Frustrating spins 1/2 on a chain of three edge-sharing tetrahedra

All 8 sites have spin s = 1/2. H = Σ J Sᵢ·Sⱼ over 16 bonds:
J = 2 on 1–3, 2–3, 3–4, 5–6, 5–7, 5–8
J = 1 on 3–6, 4–5
J = x on 1–2, 1–4, 2–4, 3–5, 4–6, 6–7, 6–8, 7–8
As x rises from 0, bound the first point x* at which the ground state's total spin changes.

Bounds are rounded outwards (lower ones down, upper ones up), and the intercepts and slopes of the states' lines are rounded up. Percentages come from the printed bounds.

Write H = A + xB. For x ≤ 0, Lieb–Mattis applies to the sublattices {1,2,4,6,7,8} and {3,5}, of spins 6×1/2 = 3 and 2×1/2 = 1, so S = 2. Let E be the lowest energy with S = 2, and F that of the other 4 sectors. Certified diagonalization (<0.1 s) gives, at x = 0:
S | multiplets | energy ≥ | slope ⟨B⟩ ≤
0 | 14 | −4.620 | 1.167
1 | 28 | −4.953 | 1.486
2 | 20 | −5.332 | 1.853
3 | 7 | −1.233 | 1.972
4 | 1 | 3.499 | 2.001

Split B into solvable pieces, with S(…) summing spins:
  0.5 S(1,2,4)² ≥ 0.5×(1/2)×(3/2) = 0.375; likewise S(6,7,8)²
  S₃·S₅ ≥ −(1/2)×(1/2 + 1) = −0.75
  S₄·S₆ ≥ −(1/2)×(1/2 + 1) = −0.75
Subtract the squares' s(s+1) terms, 3×0.75 = 2.25. So B ≥ 2×0.375 − 0.75 − 0.75 − 2.25 = −3. By Weyl, F ≥ −4.953 − 3x while E's state at x = 0 gives E ≤ −5.331 + 1.853x, so x* ≥ 0.378/4.853 ≥ 0.0778.

E and F are concave, so they lie above their chords and below their states' lines ⟨A⟩ + x⟨B⟩. The spin holds while one of E's lines is under F's chords, and has changed once one of F's lines is under E's chords. A coarse scan first finds the spin changed at x = 1, so start there.
x = 1: E ≥ −3.514 with line −5.29 + 1.777x, and F ≥ −5.017 (S = 0) with line −3.328 − 1.688x.
  −5.331 + 1.853x minus F's chord is −0.378 at 0 and 1.539 at 1, so x* ≥ 1×0.378/1.917 ≥ 0.19.
  −3.328 − 1.688x minus E's chord is 2.004 at 0 and −1.502 at 1, so x* ≤ 1×2.004/3.506 ≤ 0.58.
x = 0.4: E ≥ −4.596 with line −5.326 + 1.827x, and F ≥ −4.38 (S = 1) with line −4.887 + 1.271x.
  [0, 0.4] is safe: at worst, at 0.4, −4.595 < −4.380.
  −5.326 + 1.827x minus F's chord is −0.2152 at 0.4 and 1.518 at 1, so x* ≥ 0.4 + 0.6×0.2152/1.7332 ≥ 0.474.
  −3.328 − 1.688x minus E's chord is 0.5928 at 0.4 and −1.502 at 1, so x* ≤ 0.4 + 0.6×0.5928/2.0948 ≤ 0.570.
x = 0.6: E ≥ −4.232 with line −5.318 + 1.812x, and F ≥ −4.383 (S = 0) with line −3.559 − 1.371x.
  −5.326 + 1.827x minus F's chord is −0.2152 at 0.4 and 0.1532 at 0.6, so x* ≥ 0.4 + 0.2×0.2152/0.3684 ≥ 0.516.
  −3.559 − 1.371x minus E's chord is 0.4886 at 0.4 and −0.1496 at 0.6, so x* ≤ 0.4 + 0.2×0.4886/0.6382 ≤ 0.554.
x = 0.53: E ≥ −4.359 with line −5.321 + 1.818x, and F ≥ −4.295 (S = 0) with line −3.717 − 1.088x.
  [0.4, 0.53] is safe: at worst, at 0.53, −4.357 < −4.295.
  −5.318 + 1.812x minus F's chord is −0.06264 at 0.53 and 0.1522 at 0.6, so x* ≥ 0.53 + 0.07×0.06264/0.21484 ≥ 0.5504.
  −3.717 − 1.088x minus E's chord is 0.06536 at 0.53 and −0.1378 at 0.6, so x* ≤ 0.53 + 0.07×0.06536/0.20316 ≤ 0.5526.
x = 0.554: E ≥ −4.3153 with line −5.3208 + 1.8153x, and F ≥ −4.3223 (S = 0) with line −3.6495 − 1.2142x.
  −5.3208 + 1.8153x minus F's chord is −0.063691 at 0.53 and 0.0071762 at 0.554, so x* ≥ 0.53 + 0.024×0.063691/0.0708672 ≥ 0.5515.
  −3.6495 − 1.2142x minus E's chord is 0.065974 at 0.53 and −0.0068668 at 0.554, so x* ≤ 0.53 + 0.024×0.065974/0.0728408 ≤ 0.5518.

So 0.5515 ≤ x* ≤ 0.5518. The width is 0.054% of the lower end, and Weyl's bound reached 14% of that end. To first order in x, S = 1 would cross at (−4.953 + 5.332)/(1.853 − 1.486) ≈ 1.03. Classical spins start to cant near 0.536. Further diagonalization finds a ground state with S = 0 at x = 0.553, 1, 1.5, 2, 3, 5 and 10.